The monomer–dimer gas on the trellis lattice with two types of bond

The infinite trellis lattice has sites A and B in each cell (r₁,r₂). With a bare letter meaning cell 0, the bonds of type 1 are the translates of A–A(1,0), A–B(0,−1) and B–B(1,0); those of type 2 are the translates of A–B and A–B(−1,0). Dimers cover bonds, no two sharing a site, with activity 2z on type 1 and z on type 2, where z = 2. Bound the pressure p = lim (ln Z)/N per site.

Bounds are rounded outwards (lower ones down, upper ones up), and the gaps between them come from the printed numbers.

By Heilmann–Lieb the matching polynomial's roots are real, with squares x ≤ 4×7 = 28, as a path continues along bonds of total weight at most 7. So p is the mean of g(x) = ½ ln(1 + 2x), whose derivatives alternate in sign. By Godsil, ⟨xᵏ⟩ counts closed walks of length 2k on the tree of self-avoiding paths, each outward step weighted by its activity over z.

From any site, the paths of 1, 2, … steps weigh 8, 50, 302, 1730, 9926, and the closed walks of 2, 4, … steps 8, 8² + 3×2×6 + 2×7 = 114, 8³ + 2×8×50 + 3×2×6² + 2×7² + 302 = 1928, then 35382 and 680948.
With two rings of 3 bonds per cell, of total weight 4, the mean first departs from that on the tree of all non-reversing paths at k = 3: 1940 − 6×4/2 = 1928.

For k = 0, 1, …, the moments mₖ = ⟨xᵏ⟩ begin 1, 8, 114, 1928, 35382, 680948, 13518684, 274313292. The means of (28 − x)xᵏ begin 20, 110, 1264, 18602, 309748, 5547860.

A Gauss, Radau or Lobatto rule replaces the spectrum by a few weighted nodes with the same moments up to order K, fixing none, one or both ends of x's range as nodes. The others are the roots of a polynomial that is orthogonal under the weight which vanishes at those ends. The rule integrates a Hermite interpolant of g, whose remainder has one sign, so rules with a node at 0 give lower bounds and the others upper bounds.
K = 1: Lobatto gives (5/7) g(0) + (2/7) g(28), so p ≥ 0.577.
   Gauss gives g(8), so p ≤ 1.417.
K = 2: Radau gives (25/57) g(0) + (32/57) g(57/4), so p ≥ 0.950.
   Radau gives (8/9) g(11/2) + (1/9) g(28) ≈ 1.10440 + 0.22461, so p ≤ 1.330.
K = 3: Lobatto gives 0.3724 g(0) + 0.57985 g(632/55) + 0.04775 g(28) ≈ 0 + 0.9212 + 0.0965, so p ≥ 1.017.
   Gauss, from the roots of 25x² − 508x + 1214, gives 0.6461 g(2.766) + 0.3539 g(17.55) ≈ 0.606 + 0.635, so p ≤ 1.241.
K = 4: Radau, from the roots of 607x² − 15816x + 79091, gives 0.2751 g(0) + 0.4774 g(6.749) + 0.2475 g(19.31) ≈ 0 + 0.638 + 0.455, so p ≥ 1.093.
   Radau, from the roots of 3295x² − 58250x + 112131, gives 0.5825 g(2.198) + 0.3971 g(15.48) + 0.02044 g(28) ≈ 0.4909 + 0.6879 + 0.0413, so p ≤ 1.221.
K = 5: Lobatto, from the roots of 37377x² − 879946x + 3790589, gives 0.2474 g(0) + 0.4540 g(5.676) + 0.2898 g(17.87) + 0.008759 g(28) ≈ 0 + 0.5706 + 0.5222 + 0.0177, so p ≥ 1.110.
   Gauss, from the roots of 21761x³ − 695118x² + 5438677x − 6221172, gives 0.4611 g(1.375) + 0.35532 g(10.213) + 0.1836 g(20.35) ≈ 0.3047 + 0.5445 + 0.3425, so p ≤ 1.192.

Gaps are relative to the last row's midpoint, p ≈ 1.16, and some odd K are skipped.
K | p ≥ | p ≤ | gap/p
6 | 1.133 | 1.185 | 4.5%
7 | 1.139 | 1.174 | 3.0%
8 | 1.148 | 1.171 | 2.0%
10 | 1.1541 | 1.1642 | 0.87%
12 | 1.1567 | 1.1615 | 0.41%
These rules and 12 exact moments took 0.5 s. The Mayer series begins 8 − 114 + 7712/3 − 70764 ≈ −68299, with growing terms. At K = 8, knowing only x ≤ 56 gives p ≤ 1.172, and having no ceiling p ≤ 1.174, which multiply the gap by 1.0 and 1.1.

The covered share of the sites is ρ = ⟨zx/(1 + zx)⟩. Its derivatives in x alternate too, and the rules without the top node are Padé approximants. These are the first few.
ρ ≤ 8z/(1 + 8z) ≤ 0.9412
ρ ≥ 32z/(4 + 57z) ≥ 0.5423
ρ ≤ (200z + 1214z²)/(25 + 508z + 1214z²) ≤ 0.8914
ρ ≥ (4856z + 57330z²)/(607 + 15816z + 79091z²) ≥ 0.6856
ρ ≤ (174088z + 3080190z² + 6221172z³)/(21761 + 695118z + 5438677z² + 6221172z³) ≤ 0.8561
K = 12 gives 0.791 ≤ ρ ≤ 0.810. The Bethe approximation, which ignores rings, gives p ≈ 1.1582, and that is not excluded by the bounds.